Choosing moments to bound the energy of an eight-site piece of the triangular lattice in the Hubbard model

The sites, with one orbital each, lie on a triangular grid:

 1   2   3
   4       5
     6   7   8

The 10 nearest-neighbour bonds are 1–2–3, 6–7–8, 1–4, 2–4, 3–5, 4–6, 5–7 and 5–8. The Hamiltonian is H = −t Σ hᵢⱼ + U Σ nᵢ↑nᵢ↓, where hᵢⱼ = Σσ (c†ᵢσ cⱼσ + h.c.) hops along a bond. Here t = 1 and U = 6, so energies are in units of t.

E₀ is the lowest energy of this finite lattice model with four electrons. Which of 11 families of constraints raise a lower bound on it most cheaply?

Bounds are rounded outwards (lower ones down, upper ones up). Unless stated otherwise, gaps and percentages come from the printed numbers.

The one-electron levels are −2.562, −2, −1, 0, 1 (twice), 1.562 and 2, so four free electrons close a shell below a gap of 1.000, at a total of −9.12. With the interaction, the best determinant found, which breaks spin symmetry with |n↑ − n↓| up to 0.39, gives E₀ ≤ −6.149354, and a Lanczos vector of spin 0 over 784 determinants gives E₀ ≤ −7.292567. Their difference, 1.143213, serves as the correlation energy.

A ground state makes the matrix ⟨A†B⟩ positive semidefinite for A, B in any list of operators, and has ⟨A†(Σnᵢ − 4)⟩ = 0, so the least ⟨H⟩ under these conditions is a lower bound. The first list has 1, cᵢσ, nᵢ, nᵢ↑nᵢ↓, cᵢ↑cᵢ↓, the spins Sᵢ and their adjoints. Averaging over spin rotations and the four permutations of the sites that preserve H leaves 71 unknown moments, and the bound is −9.123108, which up to rounding is no better than dropping the interaction. No state has the optimal moments found. They make site 2 empty, single and double with probabilities p₀ = 0.356, p₁ = 0.644 and p₂ = 0.000, for which Cauchy–Schwarz limits √(⟨h₁₂⟩² + ⟨h₂₃⟩² + ⟨h₂₄⟩²) to √(8p₁)(√p₀ + √p₂) = 1.35, yet they have √(1.152² + 0.485² + 1.288²) = 1.79.

At site 2 the equations of motion are
  [c₂↑, H] = −c₁↑ − c₃↑ − c₄↑ + 6n₂↓c₂↑,
  [n₂↓c₂↑, H] = 6n₂↓c₂↑ − (n₂↓c₁↑ − S⁻₂c₁↓ + c†₁↓c₂↑c₂↓) − (n₂↓c₃↑ − S⁻₂c₃↓ + c†₃↓c₂↑c₂↓) − (n₂↓c₄↑ − S⁻₂c₄↓ + c†₄↓c₂↑c₂↓).
They suggest some of these 11 candidates, each taken together with adjoints, spin-rotated images and i ↔ j:
- Hubbard operators: nᵢ↓cᵢ↑ on the 8 sites
- bond hops: c†ᵢσ cⱼσ′ on the 10 bonds
- bond pairs: cᵢσ cⱼσ′ on the 10 bonds
- spin-dressed electrons: Sᶻᵢcⱼ↑ + S⁻ᵢcⱼ↓ on the 10 bonds
- pair-dressed holes: c†ⱼ↓cᵢ↑cᵢ↓ on the 10 bonds
- exchange operators: Sᵢ·Sⱼ on the 10 bonds
- assisted hops: Σσ (nᵢ,−σ − ½)c†ᵢσ cⱼσ on the 10 bonds
- distant charge dressings: nᵢcₖ↑ on the 10 pairs i, k two bonds apart
- distant hops: c†ᵢσ cₖσ′ on the 10 pairs i, k two bonds apart
- three-site operators: the spin-½ parts of c†cc, one factor per site, on the 12 connected triples
- four-site density matrices: ρ ⪰ 0 on the 14 connected sets of four

Each round tries every candidate left. The table gives the share of the remaining gap that it closes, and in brackets the moments that it adds. Of those that close at least 2% and a third of the round's largest share, the best per added moment is kept. A row ends when its family is kept. We stop after four rounds. Figures for sets whose bounds aren't printed use unrounded values.

candidate | round 1 | round 2 | round 3 | round 4
Hubbard operators | 57% (25)
bond hops | 65% (104) | 36% (99) | 12% (87) | 12% (24)
bond pairs | 19% (51) | 0% (46) | 0% (41) | 11% (10)
spin-dressed electrons | 0% (87) | 74% (106)
pair-dressed holes | 56% (81) | 15% (106) | 26% (164) | 22% (295)
exchange operators | 0% (45) | 0% (45) | <0.1% (43) | 0.5% (38)
assisted hops | 53% (180) | 49% (169) | 28% (166) | 16% (135)
distant charge dressings | 0% (86) | 9% (105) | 8% (183) | 26% (361)
distant hops | 0.1% (102) | 0% (97) | 1% (84) | 5% (52)
three-site operators | 4% (563) | 51% (663) | 72% (881)
four-site density matrices | 90% (2799) | 89% (2776) | 92% (2699) | 85% (2415)

round | added | moments | largest block | seconds for the kept set | E₀ ≥ | gap/correlation energy
1 | Hubbard operators | 96 | 6 | 0.07 | −8.079228 | 69%
2 | spin-dressed electrons | 202 | 11 | 0.2 | −7.497751 | 18%
3 | three-site operators | 1083 | 29 | 3.4 | −7.349517 | 5.0%
4 | four-site density matrices | 3498 | 29 | 42 | −7.301390 | 0.77%

The spin-dressed electrons work together with the Hubbard operators: they raise the bound by under 0.001 in round 1, but by 0.581477 in round 2. Once the Hubbard operators are in, the gain from bond hops falls from 1.194 to 0.284. Leaving one family out of the final set multiplies its gap by 4.3 (Hubbard operators), 1.74 (spin-dressed electrons), 1.83 (three-site operators) and 6.5 (four-site density matrices).

Here are some uncertified moments of the optima found, beside the symmetry-averaged trial state's. Spin correlations are left out where the energy needn't fix them yet.

moment | round 1 | round 2 | round 4 | trial state
⟨n₁⟩ | 0.429 | 0.489 | 0.523 | 0.526
⟨n₂⟩ | 0.566 | 0.569 | 0.595 | 0.597
⟨n₃⟩ | 0.439 | 0.373 | 0.286 | 0.281
⟨n₁↑n₁↓⟩ | 0.001 | 0.011 | 0.018 | 0.018
⟨n₂↑n₂↓⟩ | 0.007 | 0.020 | 0.026 | 0.027
⟨n₃↑n₃↓⟩ | 0.003 | 0.003 | 0.002 | 0.002
⟨h₁₂⟩ | 0.923 | 0.932 | 0.984 | 0.989
⟨h₂₃⟩ | 0.703 | 0.641 | 0.549 | 0.542
⟨h₂₄⟩ | 0.892 | 0.924 | 1.021 | 1.028
⟨S₁·S₂⟩ | – | −0.113 | −0.145 | −0.147
⟨S₂·S₃⟩ | – | −0.022 | −0.016 | −0.016
⟨S₂·S₄⟩ | – | −0.150 | −0.191 | −0.193

The mean occupations per one-electron orbital, each rounded on its own, are:

level | round 1 | round 2 | round 4 | trial state
−2.562 | 1.794 | 1.866 | 1.821 | 1.823
−2.000 | 1.493 | 1.590 | 1.823 | 1.832
−1.000 | 0.708 | 0.361 | 0.115 | 0.099
0.000 | 0.002 | 0.039 | 0.048 | 0.048
1.000 | 0.0004 | 0.047 | 0.061 | 0.063
1.562 | 0.002 | 0.030 | 0.037 | 0.038
2.000 | 0.000 | 0.020 | 0.035 | 0.033

With the multipliers checked in interval arithmetic, the families kept give −7.301390 ≤ E₀ ≤ −7.292567. For other values of U, here is the bracket with the first list and Hubbard operators, and the share of it that one more family closes. Families that would need 1800 moments or more in the original model are left out.

U | −8 | −2 | 1 | 2 | 4 | 8 | 16
E₀ ≤ | −18.676 | −10.567 | −8.617 | −8.219 | −7.656 | −7.045 | −6.561
E₀ ≥ | −19.051 | −10.721 | −8.672 | −8.411 | −8.174 | −8.025 | −7.933
bond hops | 1% | 21% | 19% | 33% | 36% | 36% | 38%
bond pairs | 0% | 0% | 0% | 0% | 0% | 0% | 0%
spin-dressed electrons | 35% | 64% | 79% | 79% | 77% | 72% | 67%
pair-dressed holes | 28% | 35% | 53% | 46% | 27% | 10% | 3%
exchange operators | 0% | 0% | 0% | 0% | 0% | 0% | 0%
assisted hops | 6% | 8% | 12% | 24% | 40% | 54% | 64%
distant charge dressings | 12% | 14% | 31% | 24% | 14% | 6% | 3%
distant hops | 0% | 0% | 0% | 0% | 0% | 0% | 0%
three-site operators | 12% | 36% | 61% | 60% | 57% | 47% | 39%